Free energy of the three-level solid-on-solid model on the kagome lattice

The infinite kagome lattice has sites A, B and C in each cell (x,y). The bonds are A–B, A–B(−1,0), A–C, A–C(0,−1), B–C, B–C(1,−1) and their translates, where a bare letter means cell 0. Each site has a height h = 0 to 2, with steps gᵢⱼ = |hᵢ − hⱼ|, and eᵢ is 1 at either wall (h = 0 or 2) and 0 between them. The Boltzmann weight has a factor (2/3)^gᵢⱼ for each bond and (2/3)^eᵢ for each site. Z sums these weights on a box of N sites with free boundaries. Bound p = lim (ln Z)/N, which is −βf per site.

Bounds are rounded outwards (lower ones down, upper ones up). Gaps and percentages come from the printed numbers.

Give the states 0, 1, 2 independent probabilities (2/13, 9/13, 2/13) on every site. By Gibbs–Bogoliubov, p is at least any state's entropy plus its mean log weight, here 0.8305 + (176/169) ln(2/3) + (4/13) ln(2/3), so p ≥ 0.2834.

Order the sites by y, then x, then letter, and write the weight as a product of one factor W per site, which depends on that site and on a few earlier ones, its shield. Summing over the last site turns its W into a number R(shield), and so on backwards, so each site multiplies Z by between min R and max R. Moving a positive factor from some sites in one W to their translates in another leaves p unchanged, and can make R more even. Each site is numbered 0, and its shield 1, 2, … is the first k of its list.
A: B(−1,0), C(0,−1), C(1,−1), C(−1,0), C(2,−1), C(−2,0), C(3,−1)
B: A, C(1,−1), C(2,−1), C(−1,0), C(3,−1), C(−2,0), C(4,−1)
C: B, A, C(−1,0), C(2,−1), C(−2,0), C(1,−1), C(3,−1)
Shield states are listed up to reflecting the heights.

With nothing moved, only the sites that interact with site 0 matter.
A: W = (2/3)^(e₀ + g₀₁ + g₀₂), so R(00) = 2/3 + 4/9 + 32/243 = 302/243, R(01) = R(10) = 4/9 + 2/3 + 16/81 = 106/81, R(02) = 2×8/27 + 4/9 = 28/27, R(11) = 2×8/27 + 1 = 43/27.
B: W = (2/3)^(e₀ + g₀₁ + g₀₂), so R(00) = 2/3 + 4/9 + 32/243 = 302/243, R(01) = R(10) = 4/9 + 2/3 + 16/81 = 106/81, R(02) = 2×8/27 + 4/9 = 28/27, R(11) = 2×8/27 + 1 = 43/27.
C: W = (2/3)^(e₀ + g₀₁ + g₀₂), so R(00) = 2/3 + 4/9 + 32/243 = 302/243, R(01) = R(10) = 4/9 + 2/3 + 16/81 = 106/81, R(02) = 2×8/27 + 4/9 = 28/27, R(11) = 2×8/27 + 1 = 43/27.
Hence 28/27 × 28/27 × 28/27 ≤ e^(3p) ≤ 43/27 × 43/27 × 43/27, and 0.036 ≤ p ≤ 0.466.

At k = 2, move factors from 1 of A to 0 of B; 2 of A to 0 of C; 1 of B to 0 of A; 2 of B to 0 of C; 2 of C to 0 of A; 1 of C to 0 of B and 1,2 of C to 0,1 of B.
A: W = (2/3)^(e₀ + g₀₁ + g₀₂) · (17/13)^e₁ · (9/7)^e₂ · (8/11)^e₀ · (9/11)^e₀, so R(00) = 0.667 + 0.747 + 0.132 = 1.546, R(01) = 0.3458 + 0.8718 + 0.1537 ≈ 1.371, R(02) = 2×0.2964 + 0.7473 ≈ 1.340, R(10) = 0.340 + 0.857 + 0.151 = 1.348, R(11) = 2×0.1763 + 1 ≈ 1.353.
B: W = (2/3)^(e₀ + g₀₁ + g₀₂) · (13/17)^e₀ · (11/8)^e₁ · (9/7)^e₂ · (9/11)^e₀ · (14/15)^g₀₁, so R(00) = 0.7374 + 0.7333 + 0.1269 ≈ 1.598, R(01) = 0.382 + 0.856 + 0.148 = 1.386, R(02) = 0.3277 + 0.7333 + 0.2855 ≈ 1.347, R(10) = 0.334 + 0.857 + 0.148 = 1.339, R(11) = 2×0.173 + 1 = 1.346.
C: W = (2/3)^(e₀ + g₀₁ + g₀₂) · (7/9)^(2e₀) · (11/9)^(e₁ + e₂) · (15/14)^g₁₂, so R(00) = 0.602 + 0.664 + 0.119 = 1.385, R(01) = R(10) = 0.3521 + 0.8730 + 0.1565 ≈ 1.382, R(02) = 2×0.3074 + 0.7622 = 1.377, R(11) = 2×0.179 + 1 = 1.358.
Hence, rounding outwards, 1.340 × 1.339 × 1.358 ≤ e^(3p) ≤ 1.546 × 1.598 × 1.386, and 0.296 ≤ p ≤ 0.411.

Next, arbitrary moved factors are optimized for each side separately, the lower one by a local search. The upper bound is then the Markov entropy decomposition, which replaces the entropy per site by that of a site given its shield. Gaps are relative to Δ = p − 0.1075, the gain over uniformly random states, which is 0.208 at the midpoint of the best bounds.
k | shield states | p ≥ | p ≤ | gap/Δ | time
2 | 15 | 0.308 | 0.334 | 13% | 0.1 s
3 | 42 | 0.3148 | 0.3168 | 0.96% | 0.1 s
4 | 123 | 0.31522 | 0.31620 | 0.47% | 0.2 s
5 | 366 | 0.31552 | 0.31574 | 0.11% | 0.3 s
6 | 1,095 | 0.315589 | 0.315631 | 0.020% | 2 s
7 | 3,282 | 0.3156053 | 0.3156112 | 0.0028% | 25 s

Adding C(1,−1) for A, C(2,−1) for B and C(−1,0) for C at k = 3 divides the gap by 13, while adding C(−1,0) for A, C(−1,0) for B and C(2,−1) for C at k = 4 removes 51% of it. The Bethe approximation, 0.3118, lies 1.8% of Δ below the best lower bound. At k = 5, the upper bound is 0.466 with nothing moved, 0.3522 with one-site factors, 0.31602 with pairs and 0.31574 with triples, as with all factors.

The local distribution that attains the k = 7 upper bound has, uncertified, ⟨gᵢⱼ⟩ = 0.485 and ⟨eᵢ⟩ = 0.357, against 0.521 and 0.308 in the product state. With the weight (2/3)^(eᵢ) changed to w^(eᵢ), w = 200/303 gives p ≤ 0.3120800 and w = 101/150 gives p ≤ 0.3191815. As p is convex in ln w, with slope ⟨eᵢ⟩, chords to p ≥ 0.3156053 prove 0.3542 ≤ ⟨eᵢ⟩ ≤ 0.3595, averaged over sites.